Quantum Max Cut on a graph with 9 vertices and 16 edges

On 9 qubits, hᵢⱼ = (1 − SWAPᵢⱼ)/2 projects on a singlet. Bound the top eigenvalue λ of Σ hᵢⱼ over the 16 edges 1–2, 1–4, 1–7, 2–3, 2–5, 3–4, 3–7, 4–5, 5–6, 5–8, 5–9, 6–7, 6–9, 7–8, 7–9, 8–9.

Bounds are rounded outwards (lower ones down, upper ones up). Percentages come from the printed bounds, and the share of λ that the matching achieves is rounded down.

Any state's score bounds λ from below. A maximum cut, {1,3,5,9} | {2,4,6,7,8}, misses 5–9, 6–7, 7–8, and scores 13/2 as a product state. Singlets on the matching 2–5, 3–4, 6–9, 7–8 leave 1/4 on the other edges, and score 4 + 12/4 = 7.

From above, a star of d edges has Σh ≤ (d+1)/2, so the positive parts of 2⟨h⟩ − 1 form a fractional matching. Its dual, yᵢ + yⱼ ≥ 1 with y = 1/2 on every vertex, gives λ ≤ (16 + 4.5)/2 = 10.25.

Squares of Hermitian operators are nonnegative, and expand by h² = h and {hᵢⱼ, hᵢₖ} = (hᵢⱼ + hᵢₖ − hⱼₖ)/2. Images are under the 16 symmetries generated by (6 8), (2 4) and (1 2)(3 4)(5 7).
  (2 − (h₁₂ + h₁₄ + h₁₇))² = 4 − 2(h₁₂ + h₁₄ + h₁₇) − 0.5(h₂₄ + h₂₇ + h₄₇), weight 15, 4 images
  (5 − 2(h₁₇ + h₃₇ + h₆₇ + h₇₈))² = 25 − 10(h₁₇ + h₃₇ + h₆₇ + h₇₈) − 2(h₁₃ + h₁₆ + h₁₈ + h₃₆ + h₃₈ + h₆₈), weight 3, 2 images
  (3 − 2(h₅₆ + h₅₉ + h₆₉))² = 9 − 6(h₅₆ + h₅₉ + h₆₉), weight 5, 4 images
The weighted sum is ≥ 0, with constant 4×15×4 + 2×3×25 + 4×5×9 = 570. Dropping non-edges, each coefficient of −h should reach 60:
  1–2, 1–4, 2–3, 3–4: 2×15×2 = 60
  1–7, 2–5, 3–7, 4–5: 15×2 + 3×10 = 60
  5–6, 5–8, 6–7, 7–8: 3×10 + 5×6 = 60
  5–9, 7–9: 2×5×6 = 60
  6–9, 8–9: 2×5×6 = 60
So λ ≤ 570/60 = 9.5.

Diagonalization certifies 8.58113 ≤ λ ≤ 8.58114. Measured from the lower end, the stars are 19% off and these squares 11%. At level k of a hierarchy, a semidefinite program finds the best sum of squares of degree-k polynomials in Paulis or swaps:
  Pauli level 1 (11 moments): λ ≤ 11.9284, 39% off
  swap level 1 (72 moments): λ ≤ 8.8548, 3.2% off
  Pauli level 2 (72 moments): λ ≤ 8.7232, 1.7% off
  swap level 1 plus products of two edges (162 moments, 0.2 s): λ ≤ 8.58114, <0.001% off

Uncertified ⟨h⟩ at swap level 1 (in brackets, the top eigenstate), for one edge of each symmetry class: 0.66 (0.60) on 1–2, 0.60 (0.70) on 1–7, 0.50 (0.37) on 5–6, 0.21 (0.19) on 5–9, 0.71 (0.75) on 6–9. The relaxation puts 12.249 on the 36 pairs within {1…9}, where a total spin ≥ 1/2 allows (9 − 1)(9 + 3)/8 = 12. That constraint alone gives 8.7686, closing 31% of the gap.

Total spin 9/2 scores 0. For each lower total spin S, the top eigenvalue, and its bound from swap level 1 with ⟨hS²⟩ = S(S+1)⟨h⟩ imposed:
  S = 7/2, irrep [8,1], dimension 9 − 1 = 8: x/2 ≈ 3.323, where x² − 8x + 9 = 0; bound 3.337
  S = 5/2, irrep [7,2], dimension 36 − 9 = 27: 6.209; bound 6.256
  S = 3/2, irrep [6,3], dimension 84 − 36 = 48: 7.767; bound 7.946
  S = 1/2, irrep [5,4], dimension 126 − 84 = 42: x/2 ≈ 8.581, where x² − 28x + 186 = 0; bound 8.729
Only S = 1/2 has a bound reaching λ.

By the printed squares alone, the matching achieves 7/9.5 ≥ 73.6% of λ.